Li₃⁷⁺ as a symmetric line: a lower bound from the local energy of a Jastrow function, built term by term from a shortlist

Two electrons move around these fixed nuclei, with positions (x, y, z) in bohr:
  1: charge 3 at (0, 0, 0)
  2: charge 3 at (0, 0, 1.2)
  3: charge 3 at (0, 0, −1.2)
E is the ground-state energy. In atomic units, without the constant repulsion between the nuclei, H = −∇²/2 + V, where ∇ acts on the coordinates of both electrons, u is the distance between them, and V is 1/u plus the sum over electrons and nuclei of −(charge)/(distance). Write Δ for ∇².
A variational calculation with many Gaussians gives −17.989, a little above E (computed). The task is to prove a lower bound without a basis set.

Terms that are alike share a coefficient, and are written as sums:
  Σ is over all the nuclei
  Σ_A is over nucleus 1
  Σ_B is over nuclei 2 and 3
  Σ_K is over the pairs (1, 2) and (1, 3), 1.2 apart
  Σ_L is over the pair (2, 3), 2.4 apart
  Σ_T is over the triple (1, 2, 3)
Inside a sum, a, b and d are an electron's distances from the first, second and third nucleus. So |∇a| = 1 and Δa = 2/a, and c = ∇a·∇b is the cosine of the angle between the directions to the two nuclei. Also r² = x² + y² + z². A term for one electron stands for its sum over both.
Terms for both electrons depend on u and, inside a sum, on the electrons' distances a₁ and a₂ from the nucleus, on Hylleraas's coordinates s = a₁ + a₂ and t = a₁ − a₂, and on the scalar product h of their positions measured from it. In those terms p = a₁a₂, and c is instead h/p, the cosine of the angle between the electrons. Then
  |∇s|² = 2, |∇t|² = 2, |∇u|² = 2, |∇h|² = (s² + t²)/2, ∇s·∇t = 0, ∇s·∇u = s(1 − c)/u, ∇s·∇h = sc, ∇t·∇u = t(1 + c)/u, ∇t·∇h = −tc, ∇u·∇h = −u, Δs = 2s/p, Δt = −2t/p, Δu = 4/u, Δh = 0.
They may also use w = z/(0.2 + r²), with a subscript for the electron.

The local energy of φ = exp(−S) is
  W = Hφ/φ = V + ΔS/2 − |∇S|²/2.
For any state ψ, integration by parts gives ⟨ψ|H − W|ψ⟩ = ∫|∇ψ − ψ∇φ/φ|²/2 ≥ 0, so E ≥ inf W (Barta's inequality). Here S must be finite inside the region. It may have cusps, but no kink across a surface, which would add a delta function to W. W is concave in the coefficients of S, so optimizing them is a convex problem with one constraint for each configuration, and only a few constraints are active. Adding a multiple of f to S changes W at the rate Δf/2 − ∇S·∇f. It can raise the best bound by at most its coefficient times the sum of these rates, weighted by the active constraints' Lagrange multipliers. Limits are for ε → 0⁺. Where W diverges, the constraint is that its leading coefficient is not negative, and the rates are those of that coefficient. The rates use the printed coefficients. Multipliers and optimized values are only computed. The multipliers add up to 1, apart from those where W diverges, and negligible ones are left out. “Proved” means that W ≥ the bound was verified for all configurations by interval arithmetic on boxes, with 1/r as a coordinate far away, and with each pole bounded through its coefficient. In six dimensions that is costly, so only the last S is proved. To keep it affordable, the optimization holds the coefficient of each pole at a nucleus above 0.036, and that of 1/u above 0.15. The proved bound is rounded down, and the gaps and the final percentage come from the printed energies.

Start with S = α Σ_A(a) + β Σ_B(a), a product of orbitals on all the nuclei. W's poles at the nuclei must not be negative, so α ≥ 3 and β ≥ 3. But far away all the ∇a are parallel, so |∇S|² tends to at least 162, and the best bound is only −81. S needs each cusp only near its own nucleus.

The first new term comes from a scan of logarithms and reciprocals of sums over the nuclei, with constants sized from the charges and the variational calculation. Every candidate in turn is added, with all the coefficients roughly optimized, and one is picked by how much of the gap to the computed E it closes, with a penalty for its length. The other candidates shown are sampled afterwards, favouring those that gain, but leaving out any that beat it or nearly tie.

Round 1. About 40 candidates are tried for a term γf, including these:
  f = ln(Σ(exp(−4a))), for which, with m for the sum, ∇m = Σ((−4 exp(−4a))∇a), Δm = Σ((16 − 8/a) exp(−4a)) and Δf = Δm/m − |∇m|²/m².
  f = 1/Σ(1/(2 + a)), for which, with m for the sum, ∇m = Σ((−1/(2 + a)²)∇a), Δm = Σ(2/(2 + a)³ − 2/(a(2 + a)²)) and Δf = 2|∇m|²/m³ − Δm/m².
  f = ln(1.5 Σ_A(exp(−2.5a)) + Σ_B(exp(−2.5a))).
With all the coefficients optimized again:
  f | best γ | bound
  ln(Σ(exp(−4a))) | −0.66 | −21.0
  1/Σ(1/(2 + a)) | 21 | −20.3
  ln(1.5 Σ_A(exp(−2.5a)) + Σ_B(exp(−2.5a))) | −1.2 | −19.0
Keep ln(1.5 Σ_A(exp(−2.5a)) + Σ_B(exp(−2.5a))), so that S = α Σ_A(a) + β Σ_B(a) + γ ln(1.5 Σ_A(exp(−2.5a)) + Σ_B(exp(−2.5a))).
Refined further, the optimum has γ ≈ −1.21, β ≈ 0.238 and α ≈ 0.209, and before rounding gives inf W ≈ −19 (computed), which leaves a gap of 1.0 to the computed E.
At the optimum, the active constraints are:
  (1) electron 1 at (0.43, 0, −0.43), 0.61 from nucleus 1; electron 2 at (−0.43, 0, 0.43), 0.61 from nucleus 1; u ≈ 1.2: multiplier 0.94
  (2) electron 1 at (0, 0, 1.36), 0.16 from nucleus 2; electron 2 at (0.23, 0, −0.41), 0.47 from nucleus 1; u ≈ 1.8: multiplier 0.06
  (3) electron 1 at (ε, 0, 0), on nucleus 1; electron 2 at (−0.6, 0, 4.1), 3.0 from nucleus 2; u ≈ 4.1: εW → α − 2.34γ − 3 (to three digits), multiplier 1.7
  (4) electron 1 at (ε, 0, 1.2), on nucleus 2; electron 2 at (0.86, 0, −0.69), 1.0 from nucleus 3; u ≈ 2.1: εW → β − 2.32γ − 3 (to three digits), multiplier 0.1

Later terms often gain nothing until others are there, so a larger search, which is not shown, first makes a shortlist. From about 250 simple terms, sized in the same way, it adds many to S, picking each to reduce the mean square of W's shortfall below a goal near the computed E. It then drops the least useful of them until 10 are left, and repeats the adding and dropping twice more.
The later rounds go back to the S of round 1, and only decide in what order to add these terms, and when to stop. Each optimizes roughly with every unused one, then fully with the three that look best, and keeps the best of those. Their pairs are tried too, and the best pair is kept instead if it does clearly better and none of the three gains much alone. Only then are the pairs shown, without near-ties. A few other terms are drawn at random for comparison. They are never kept, and are left out if they nearly tie with the best of the three, or beat it.

Round 2. The shortlist has 10 candidates for a term δf, and these look best:
  f = Σ(1/((0.3 + a₁²)(0.3 + a₂²))).
  f = ln(1 + u), Δf = 4/(u(1 + u)) − 2/(1 + u)².
  f = ln(2 Σ_A(exp(−1.5a)) + Σ_B(exp(−1.5a))).
Others, for comparison:
  f = Σ_A(√(0.2 + a²)), Δf = Σ_A(3/√(0.2 + a²) − a²/((0.2 + a²)√(0.2 + a²))).
  f = Σ_L(1/(0.5 + ab)), Δf = Σ_L(−2a/(b(0.5 + ab)²) − 2b/(a(0.5 + ab)²) − 2c/(0.5 + ab)² + 2a²/(0.5 + ab)³ + 2b²/(0.5 + ab)³ + 4abc/(0.5 + ab)³).
  f = Σ_B(u²/(2 + s + u)²), Δf = Σ_B(12/(2 + s + u)² − 8s(1 − c)/(2 + s + u)³ − 24u/(2 + s + u)³ − 4su²/(p(2 + s + u)³) + 12su(1 − c)/(2 + s + u)⁴ + 24u²/(2 + s + u)⁴).
With all the coefficients optimized again:
  f | rates at (1), (2), (3), (4) | weighted sum | best δ | bound
  Σ(1/((0.3 + a₁²)(0.3 + a₂²))) | 16, 3.4, 0, 0 | 15 | 0.022 | −18.74
  ln(1 + u) | −1.6, −1.7, 0, 0 | −1.6 | −0.32 | −18.68
  ln(2 Σ_A(exp(−1.5a)) + Σ_B(exp(−1.5a))) | 2.21, −1.53, −1.29, −1.10 | −0.32 | −1.2 | −18.79
  Σ_A(√(0.2 + a²)) | −0.79, −2.5, 0, 0 | −0.89 | −0.25 | −18.83
  Σ_L(1/(0.5 + ab)) | 0.34, 0.97, 0, −9.6 | −0.58 | no gain (meaning under about 1% of what is left to gain)
  Σ_B(u²/(2 + s + u)²) | −0.34, −0.61, 0, −0.037 | −0.36 | −0.82 | −18.76
Keep ln(1 + u), so that S = α Σ_A(a) + β Σ_B(a) + γ ln(1.5 Σ_A(exp(−2.5a)) + Σ_B(exp(−2.5a))) + δ ln(1 + u).
Refined further, the optimum has δ ≈ −0.317, γ ≈ −1.2, β ≈ 0.276 and α ≈ 0.218, and before rounding gives inf W ≈ −18.68 (computed), which leaves a gap of 0.69.
At the optimum, the active constraints are:
  (1) electron 1 at (0.42, 0, −0.56), 0.70 from nucleus 1; electron 2 at (0.42, 0, 0.56), 0.70 from nucleus 1; u ≈ 1.1: multiplier 0.77
  (2) electron 1 at (0, 0, 1.44), 0.24 from nucleus 2; electron 2 at (0, 0, 0.25), 0.25 from nucleus 1; u ≈ 1.2: multiplier 0.21
  (3) electron 1 at (0.2, 0, 0.13), 0.24 from nucleus 1; electron 2 at (0.55, 0, 0.72), 0.73 from nucleus 2; u ≈ 0.69: multiplier 0.02
  (4) electron 1 at (ε, 0, 0), on nucleus 1; electron 2 at (0.63, 0, 0.52), 0.82 from nucleus 1; u ≈ 0.82: εW → α − 2.34γ − 3 (to three digits), multiplier 1

Round 3. The shortlist has nine candidates for a term ηf, and these look best:
  f = ln(2 Σ_A(exp(−1.5a)) + Σ_B(exp(−1.5a))).
  f = Σ(1/((0.3 + a₁²)(0.3 + a₂²))).
  f = Σ(t²/(0.5 + u)²), Δf = Σ(4/(0.5 + u)² − 4t²/(p(0.5 + u)²) − 8t²(2 + c)/(u(0.5 + u)³) + 12t²/(0.5 + u)⁴).
Others, for comparison:
  f = Σ_T(abd/(a + b + d)²).
  f = ln(Σ(exp(−6a))), for which, with m for the sum, ∇m = Σ((−6 exp(−6a))∇a), Δm = Σ((36 − 12/a) exp(−6a)) and Δf = Δm/m − |∇m|²/m².
  f = Σ_L(ab/(0.1 + a + b)), Δf = Σ_L(2a/(b(0.1 + a + b)) + 2b/(a(0.1 + a + b)) + 2c/(0.1 + a + b) − 2a(2 + c)/(0.1 + a + b)² − 2b(2 + c)/(0.1 + a + b)² + 4ab(1 + c)/(0.1 + a + b)³).
With all the coefficients optimized again:
  f | rates at (1), (2), (3), (4) | weighted sum | best η | bound
  ln(2 Σ_A(exp(−1.5a)) + Σ_B(exp(−1.5a))) | 1.5, −0.96, 0.095, −1.3 | −0.34 | −0.66 | −18.51
  Σ(1/((0.3 + a₁²)(0.3 + a₂²))) | 9.5, −11, 1.5, 0 | 5.0 | 0.016 | −18.61
  Σ(t²/(0.5 + u)²) | −2.0, −3.3, −4.2, −0.94 | −3.3 | −0.065 | −18.57
  Σ_T(abd/(a + b + d)²) | −0.21, 0.064, −0.11, 0.25 | 0.10 | 0.46 | −18.65
  ln(Σ(exp(−6a))) | 22, −9.9, 3.0, −6.0 | 8.9 | 0.023 | −18.58
  Σ_L(ab/(0.1 + a + b)) | 0.0031, 0.83, −0.42, 0 | 0.17 | 0.43 | −18.64
Keep ln(2 Σ_A(exp(−1.5a)) + Σ_B(exp(−1.5a))), so that S = α Σ_A(a) + β Σ_B(a) + γ ln(1.5 Σ_A(exp(−2.5a)) + Σ_B(exp(−2.5a))) + δ ln(1 + u) + η ln(2 Σ_A(exp(−1.5a)) + Σ_B(exp(−1.5a))).
Refined further, the optimum has η ≈ −0.658, δ ≈ −0.207, γ ≈ −0.928, β ≈ 0.179 and α ≈ 0.0143, and before rounding gives inf W ≈ −18.51 (computed), which leaves a gap of 0.52.
At the optimum, the active constraints are:
  (1) electron 1 at (0.21, 0, 0.12), 0.24 from nucleus 1; electron 2 at (0.33, 0, 1.25), 0.33 from nucleus 2; u ≈ 1.1: multiplier 0.58
  (2) electron 1 at (0.4, 0, −0.45), 0.60 from nucleus 1; electron 2 at (−0.4, 0, 0.46), 0.61 from nucleus 1; u ≈ 1.2: multiplier 0.26
  (3) electron 1 at (0.34, 0, −0.53), 0.63 from nucleus 1; electron 2 at (0.34, 0, 0.53), 0.63 from nucleus 1; u ≈ 1.1: multiplier 0.16
  (4) electron 1 at (ε, 0, 0), on nucleus 1; electron 2 at (0.63, 0, 0.52), 0.82 from nucleus 1; u ≈ 0.82: εW → α − 2.34γ − 1.29η − 3 (to three digits), multiplier 0.3

Round 4. The shortlist has eight candidates for a term ζf, and these look best:
  f = (w₁ − w₂)²/(0.5 + u).
  f = Σ(1/((0.3 + a₁²)(0.3 + a₂²))).
  f = Σ(t²/(0.5 + u)²).
Another, for comparison:
  f = Σ_A(u²/(0.5 + s + u)²), Δf = Σ_A(12/(0.5 + s + u)² − 8s(1 − c)/(0.5 + s + u)³ − 24u/(0.5 + s + u)³ − 4su²/(p(0.5 + s + u)³) + 12su(1 − c)/(0.5 + s + u)⁴ + 24u²/(0.5 + s + u)⁴).
With all the coefficients optimized again:
  f | rates at (1), (2), (3), (4) | weighted sum | best ζ | bound
  (w₁ − w₂)²/(0.5 + u) | 9.9, −0.070, −5.4, 0 | 4.9 | 0.0042 | −18.49
  Σ(1/((0.3 + a₁²)(0.3 + a₂²))) | −0.68, 13, 9.6, 0 | 4.5 | 0.015 | −18.47
  Σ(t²/(0.5 + u)²) | −2.7, 0.46, −2.9, −0.94 | −2.2 | −0.053 | −18.45
  Σ_A(u²/(0.5 + s + u)²) | 0.33, −0.38, −0.022, −0.14 | 0.047 | 0.34 | −18.50
Keep Σ(t²/(0.5 + u)²), so that S = α Σ_A(a) + β Σ_B(a) + γ ln(1.5 Σ_A(exp(−2.5a)) + Σ_B(exp(−2.5a))) + δ ln(1 + u) + η ln(2 Σ_A(exp(−1.5a)) + Σ_B(exp(−1.5a))) + ζ Σ(t²/(0.5 + u)²).
Refined further, the optimum has ζ ≈ −0.0521, η ≈ −0.601, δ ≈ −0.281, γ ≈ −0.943, β ≈ 0.182 and α ≈ 0.0504, and before rounding gives inf W ≈ −18.45 (computed), which leaves a gap of 0.46.
At the optimum, the active constraints are:
  (1) electron 1 at (0.18, 0.24, 0.13), 0.33 from nucleus 1; electron 2 at (0.39, 0, 1.06), 0.41 from nucleus 2; u ≈ 0.98: multiplier 0.48
  (2) electron 1 at (−0.46, 0, 0.47), 0.66 from nucleus 1; electron 2 at (0.46, 0, −0.47), 0.66 from nucleus 1; u ≈ 1.3: multiplier 0.34
  (3) electron 1 at (0.31, 0.03, 1.25), 0.32 from nucleus 2; electron 2 at (0.32, 0, 0.12), 0.34 from nucleus 1; u ≈ 1.1: multiplier 0.09
  (4) electron 1 at (0.2, 0, 1.36), 0.26 from nucleus 2; electron 2 at (0.32, 0, 0.11), 0.34 from nucleus 1; u ≈ 1.3: multiplier 0.09
  (5) electron 1 at (ε, 0, 0), on nucleus 1; electron 2 at (1/ε, 0, 0.1/ε), far away: εW → α − 2.34γ − 1.29η − 3 (to three digits), multiplier 0.81
  (6) electron 1 at (ε, 0, 1.2), on nucleus 2; electron 2 at (0.9/ε, 0, 0.4/ε), far away: εW → β − 2.32γ − 1.1η − 3 (to three digits), multiplier 0.32

Round 5. The shortlist has seven candidates for a term κf, and these look best:
  f = Σ(1/((0.3 + a₁²)(0.3 + a₂²))).
  f = Σ(t²/(0.5 + s)²), Δf = Σ(4/(0.5 + s)² − 4t²/(p(0.5 + s)²) − 4st²/(p(0.5 + s)³) + 12t²/(0.5 + s)⁴).
  f = (w₁ − w₂)²/(0.5 + u).
Others, for comparison:
  f = Σ(t²/(2 + s)), Δf = Σ(4/(2 + s) − 4t²/(p(2 + s)) − 2st²/(p(2 + s)²) + 4t²/(2 + s)³).
  f = Σ(u²/(1 + s + u)²), Δf = Σ(12/(1 + s + u)² − 8s(1 − c)/(1 + s + u)³ − 24u/(1 + s + u)³ − 4su²/(p(1 + s + u)³) + 12su(1 − c)/(1 + s + u)⁴ + 24u²/(1 + s + u)⁴).
With all the coefficients optimized again:
  f | rates at (1), (2), (3), (4), (5), (6) | weighted sum | best κ | bound
  Σ(1/((0.3 + a₁²)(0.3 + a₂²))) | 4.1, 13, 3.9, 2.4, 0, 0 | 7.0 | 0.010 | −18.42
  Σ(t²/(0.5 + s)²) | 2.1, 0.53, 1.8, 1.2, 0, 0 | 1.5 | 0.048 | −18.40
  (w₁ − w₂)²/(0.5 + u) | 8.1, 2.6, 6.9, 6.7, 0, 0 | 6.0 | 0.0091 | −18.41
  Σ(t²/(2 + s)) | 2.4, 0.24, 1.6, 0.40, −3.0, −3.0 | −2.0 | no gain
  Σ(u²/(1 + s + u)²) | 0.71, −0.75, 0.54, 0.086, 0, 0 | 0.14 | 0.26 | −18.42
Keep Σ(t²/(0.5 + s)²), so that S = α Σ_A(a) + β Σ_B(a) + γ ln(1.5 Σ_A(exp(−2.5a)) + Σ_B(exp(−2.5a))) + δ ln(1 + u) + η ln(2 Σ_A(exp(−1.5a)) + Σ_B(exp(−1.5a))) + ζ Σ(t²/(0.5 + u)²) + κ Σ(t²/(0.5 + s)²).
Refined further, the optimum has κ ≈ 0.0482, ζ ≈ −0.065, η ≈ −0.706, δ ≈ −0.306, γ ≈ −0.903, β ≈ 0.174 and α ≈ 0.0236, and before rounding gives inf W ≈ −18.4 (computed), which leaves a gap of 0.41.
At the optimum, the active constraints are:
  (1) electron 1 at (0.11, 0.3, 0.12), 0.34 from nucleus 1; electron 2 at (0.42, 0, 1.01), 0.46 from nucleus 2; u ≈ 0.99: multiplier 0.69
  (2) electron 1 at (0.48, 0, −0.46), 0.66 from nucleus 1; electron 2 at (−0.48, 0.03, 0.46), 0.67 from nucleus 1; u ≈ 1.3: multiplier 0.21
  (3) electron 1 at (0.09, 0, 1.37), 0.19 from nucleus 2; electron 2 at (0.37, 0, 0.03), 0.37 from nucleus 1; u ≈ 1.4: multiplier 0.1
  (4) electron 1 at (ε, 0, 0), on nucleus 1; electron 2 at (−0.1, 0, 1.45), 0.27 from nucleus 2; u ≈ 1.5: εW → α − 2.34γ − 1.29η − 0.762ζ − 1.33κ − 3 (to three digits), multiplier 0.75
  (5) electron 1 at (ε, 0, 1.2), on nucleus 2; electron 2 at (0.07, 0, −0.25), 0.26 from nucleus 1; u ≈ 1.5: εW → β − 2.32γ − 1.1η − 0.762ζ − 1.33κ − 3 (to three digits), multiplier 0.35

Round 6. The shortlist has six candidates for a term νf, and these look best:
  f = Σ(1/((0.3 + a₁²)(0.3 + a₂²))).
  f = Σ_K(1/(0.05 + ab)), Δf = Σ_K(−2a/(b(0.05 + ab)²) − 2b/(a(0.05 + ab)²) − 2c/(0.05 + ab)² + 2a²/(0.05 + ab)³ + 2b²/(0.05 + ab)³ + 4abc/(0.05 + ab)³).
  f = (w₁ − w₂)²/(0.5 + u).
Others, for comparison:
  f = Σ(t²/(0.5 + s + u)²), Δf = Σ(4/(0.5 + s + u)² − 4t²/(p(0.5 + s + u)²) − 8t²(2 + c)/(u(0.5 + s + u)³) − 4st²/(p(0.5 + s + u)³) + 12st²(1 − c)/(u(0.5 + s + u)⁴) + 24t²/(0.5 + s + u)⁴).
  f = Σ_A(ln(0.05 + a²)), Δf = Σ_A(6/(0.05 + a²) − 4a²/(0.05 + a²)²).
With all the coefficients optimized again:
  f | rates at (1), (2), (3), (4), (5) | weighted sum | best ν | bound
  Σ(1/((0.3 + a₁²)(0.3 + a₂²))) | 5.6, 13, 2.0, 0, 0 | 6.8 | 0.013 | −18.33
  Σ_K(1/(0.05 + ab)) | 43, 18, 82, −960, −480 | −850 | −0.000090 | −18.36
  (w₁ − w₂)²/(0.5 + u) | 7.9, 3.0, 5.4, 0, 0 | 6.6 | 0.0096 | −18.35
  Σ(t²/(0.5 + s + u)²) | 0.59, 0.21, 0.051, −0.36, −0.36 | 0.060 | no gain
  Σ_A(ln(0.05 + a²)) | −3.8, −7.4, −8.2, 0, 0 | −5.0 | −0.0081 | −18.37
Keep Σ(1/((0.3 + a₁²)(0.3 + a₂²))), so that S = α Σ_A(a) + β Σ_B(a) + γ ln(1.5 Σ_A(exp(−2.5a)) + Σ_B(exp(−2.5a))) + δ ln(1 + u) + η ln(2 Σ_A(exp(−1.5a)) + Σ_B(exp(−1.5a))) + ζ Σ(t²/(0.5 + u)²) + κ Σ(t²/(0.5 + s)²) + ν Σ(1/((0.3 + a₁²)(0.3 + a₂²))).
Refined further, the optimum has ν ≈ 0.013, κ ≈ 0.0999, ζ ≈ −0.0769, η ≈ −0.791, δ ≈ −0.337, γ ≈ −0.891, β ≈ 0.173 and α ≈ 0.00802, and before rounding gives inf W ≈ −18.33 (computed), which leaves a gap of 0.34.
At the optimum, the active constraints are:
  (1) electron 1 at (0.14, 0.61, −0.52), 0.81 from nucleus 1; electron 2 at (0.62, 0, 0.52), 0.81 from nucleus 1; u ≈ 1.3: multiplier 0.45
  (2) electron 1 at (0.147, 0.001, 0.196), 0.25 from nucleus 1; electron 2 at (−0.278, 0, 1.065), 0.31 from nucleus 2; u ≈ 0.97: multiplier 0.44
  (3) electron 1 at (0.16, 0, 1.33), 0.21 from nucleus 2; electron 2 at (0.45, 0, 0.04), 0.45 from nucleus 1; u ≈ 1.3: multiplier 0.11
  (4) electron 1 at (ε, 0, 0), on nucleus 1; electron 2 at (−0.13, 0, 0.87), 0.35 from nucleus 2; u ≈ 0.88: εW → α − 2.34γ − 1.29η − 0.924ζ − 1.51κ − 3 (to three digits), multiplier 0.67
  (5) electron 1 at (ε, 0, 1.2), on nucleus 2; electron 2 at (0.65, 0, 0.62), 0.87 from nucleus 2; u ≈ 0.87: εW → β − 2.32γ − 1.1η − 0.927ζ − 1.52κ − 3 (to three digits), multiplier 0.1

Round 7. The shortlist has five candidates for a term τf, and these look best:
  f = z²/(0.05 + r²)², Δf = 2/(0.05 + r²)² − 28z²/(0.05 + r²)³ + 24r²z²/(0.05 + r²)⁴.
  f = Σ_K(1/(0.05 + ab)).
  f = (w₁ − w₂)²/(0.5 + u).
Another, for comparison:
  f = Σ_B(a²/(1 + a)), Δf = Σ_B(6/(1 + a) − 6a/(1 + a)² + 2a²/(1 + a)³).
With all the coefficients optimized again:
  f | rates at (1), (2), (3), (4), (5) | weighted sum | best τ | bound
  z²/(0.05 + r²)² | 8.8, −120, 17, 0, 0 | −47 | −0.00032 | −18.327
  Σ_K(1/(0.05 + ab)) | 15, 58, 67, −960, −480 | −650 | −0.000085 | −18.311
  (w₁ − w₂)²/(0.5 + u) | 3.8, 5.7, 3.9, 0, 0 | 4.6 | 0.0096 | −18.308
  Σ_B(a²/(1 + a)) | −1.56, 2.21, −1.33, 0, 0 | 0.12 | 0.069 | −18.329
Some pairs, as τf + ξg:
  f | g | best τ, ξ | bound
  (w₁ − w₂)²/(0.5 + u) | z²/(0.05 + r²)² | 0.012, −0.0013 | −18.28
  (w₁ − w₂)²/(0.5 + u) | Σ_K(1/(0.05 + ab)) | 0.0069, −0.000069 | −18.27
  Σ_K(1/(0.05 + ab)) | z²/(0.05 + r²)² | −0.000070, −0.00015 | −18.31
Keep (w₁ − w₂)²/(0.5 + u) and Σ_K(1/(0.05 + ab)), so that S = α Σ_A(a) + β Σ_B(a) + γ ln(1.5 Σ_A(exp(−2.5a)) + Σ_B(exp(−2.5a))) + δ ln(1 + u) + η ln(2 Σ_A(exp(−1.5a)) + Σ_B(exp(−1.5a))) + ζ Σ(t²/(0.5 + u)²) + κ Σ(t²/(0.5 + s)²) + ν Σ(1/((0.3 + a₁²)(0.3 + a₂²))) + τ(w₁ − w₂)²/(0.5 + u) + ξ Σ_K(1/(0.05 + ab)).
Refined further, the optimum has ξ ≈ −0.0000696, τ ≈ 0.00693, ν ≈ 0.0136, κ ≈ 0.145, ζ ≈ −0.088, η ≈ −0.931, δ ≈ −0.328, γ ≈ −0.84, β ≈ 0.163 and α ≈ −0.0523, and before rounding gives inf W ≈ −18.27 (computed), which leaves a gap of 0.28.
At the optimum, the active constraints with the largest multipliers are:
  (1) electron 1 at (−0.027, 0, 0.203), 0.20 from nucleus 1; electron 2 at (0.63, 0, 0.726), 0.79 from nucleus 2; u ≈ 0.84: multiplier 0.33
  (2) electron 1 at (0.64, 0, −0.48), 0.80 from nucleus 1; electron 2 at (0, 0.64, 0.48), 0.80 from nucleus 1; u ≈ 1.3: multiplier 0.24
  (3) electron 1 at (−0.22, 0, 1.15), 0.23 from nucleus 2; electron 2 at (0.15, 0, 0.21), 0.26 from nucleus 1; u ≈ 1.0: multiplier 0.17
  (4) electron 1 at (0.24, 0.05, 1.26), 0.25 from nucleus 2; electron 2 at (0.53, 0, −0.22), 0.57 from nucleus 1; u ≈ 1.5: multiplier 0.11

Round 8. The shortlist has three candidates for a term θf:
  f = Σ_L(ln(0.5 + ab)), Δf = Σ_L(2a/(b(0.5 + ab)) + 2b/(a(0.5 + ab)) + 2c/(0.5 + ab) − a²/(0.5 + ab)² − b²/(0.5 + ab)² − 2abc/(0.5 + ab)²).
  f = Σ_B(ln(0.5 + a)), Δf = Σ_B(2/(a(0.5 + a)) − 1/(0.5 + a)²).
  f = z²/(0.05 + r²)².
Others, for comparison:
  f = Σ_A(t⁴/(1 + s)⁴), Δf = Σ_A(24t²/(1 + s)⁴ − 8t⁴/(p(1 + s)⁴) − 8st⁴/(p(1 + s)⁵) + 40t⁴/(1 + s)⁶).
  f = Σ(1/(0.5 + s)), Δf = Σ(4/(0.5 + s)³ − 2s/(p(0.5 + s)²)).
  f = ln(Σ(1/(0.2 + a))), for which, with m for the sum, ∇m = Σ((−1/(0.2 + a)²)∇a), Δm = Σ(2/(0.2 + a)³ − 2/(a(0.2 + a)²)) and Δf = Δm/m − |∇m|²/m².
With all the coefficients optimized again:
  f | best θ | bound
  Σ_L(ln(0.5 + ab)) | no gain
  Σ_B(ln(0.5 + a)) | no gain
  z²/(0.05 + r²)² | −0.00042 | −18.251
  Σ_A(t⁴/(1 + s)⁴) | no gain
  Σ(1/(0.5 + s)) | no gain
  ln(Σ(1/(0.2 + a))) | no gain
Some pairs, as θf + ωg:
  f | g | best θ, ω | bound
  z²/(0.05 + r²)² | Σ_B(ln(0.5 + a)) | −0.00038, −0.060 | −18.242
  z²/(0.05 + r²)² | Σ_L(ln(0.5 + ab)) | −0.00037, −0.011 | −18.247
  Σ_B(ln(0.5 + a)) | Σ_L(ln(0.5 + ab)) | −0.11, 0.023 | −18.266
Keep z²/(0.05 + r²)² and Σ_B(ln(0.5 + a)), so that S = α Σ_A(a) + β Σ_B(a) + γ ln(1.5 Σ_A(exp(−2.5a)) + Σ_B(exp(−2.5a))) + δ ln(1 + u) + η ln(2 Σ_A(exp(−1.5a)) + Σ_B(exp(−1.5a))) + ζ Σ(t²/(0.5 + u)²) + κ Σ(t²/(0.5 + s)²) + ν Σ(1/((0.3 + a₁²)(0.3 + a₂²))) + τ(w₁ − w₂)²/(0.5 + u) + ξ Σ_K(1/(0.05 + ab)) + θz²/(0.05 + r²)² + ω Σ_B(ln(0.5 + a)).
Refined further, the optimum has ω ≈ −0.0577, θ ≈ −0.000383, ξ ≈ −0.0000865, τ ≈ 0.00972, ν ≈ 0.012, κ ≈ 0.103, ζ ≈ −0.0849, η ≈ −0.829, δ ≈ −0.331, γ ≈ −0.878, β ≈ 0.233 and α ≈ −0.0596, and before rounding gives inf W ≈ −18.242 (computed), which leaves a gap of 0.25.
The search went on, but no later round gained much, so the rest of the shortlist is left unused.

With the coefficients rounded one at a time, optimizing the rest again, and with room left for the interval arithmetic,
  S = −0.054 Σ_A(a) + 0.24 Σ_B(a) − 0.885 ln(1.5 Σ_A(exp(−2.5a)) + Σ_B(exp(−2.5a))) − 0.33 ln(1 + u) − 0.8 ln(2 Σ_A(exp(−1.5a)) + Σ_B(exp(−1.5a))) − 0.083 Σ(t²/(0.5 + u)²) + 0.09 Σ(t²/(0.5 + s)²) + 0.01 Σ(1/((0.3 + a₁²)(0.3 + a₂²))) + 0.01(w₁ − w₂)²/(0.5 + u) − 0.00008 Σ_K(1/(0.05 + ab)) − 0.0004z²/(0.05 + r²)² − 0.06 Σ_B(ln(0.5 + a))
is proved to give E ≥ −18.27. Without the electrons' repulsion the energy would be −19.381 (computed), so the bound recovers about 80% of what the repulsion adds.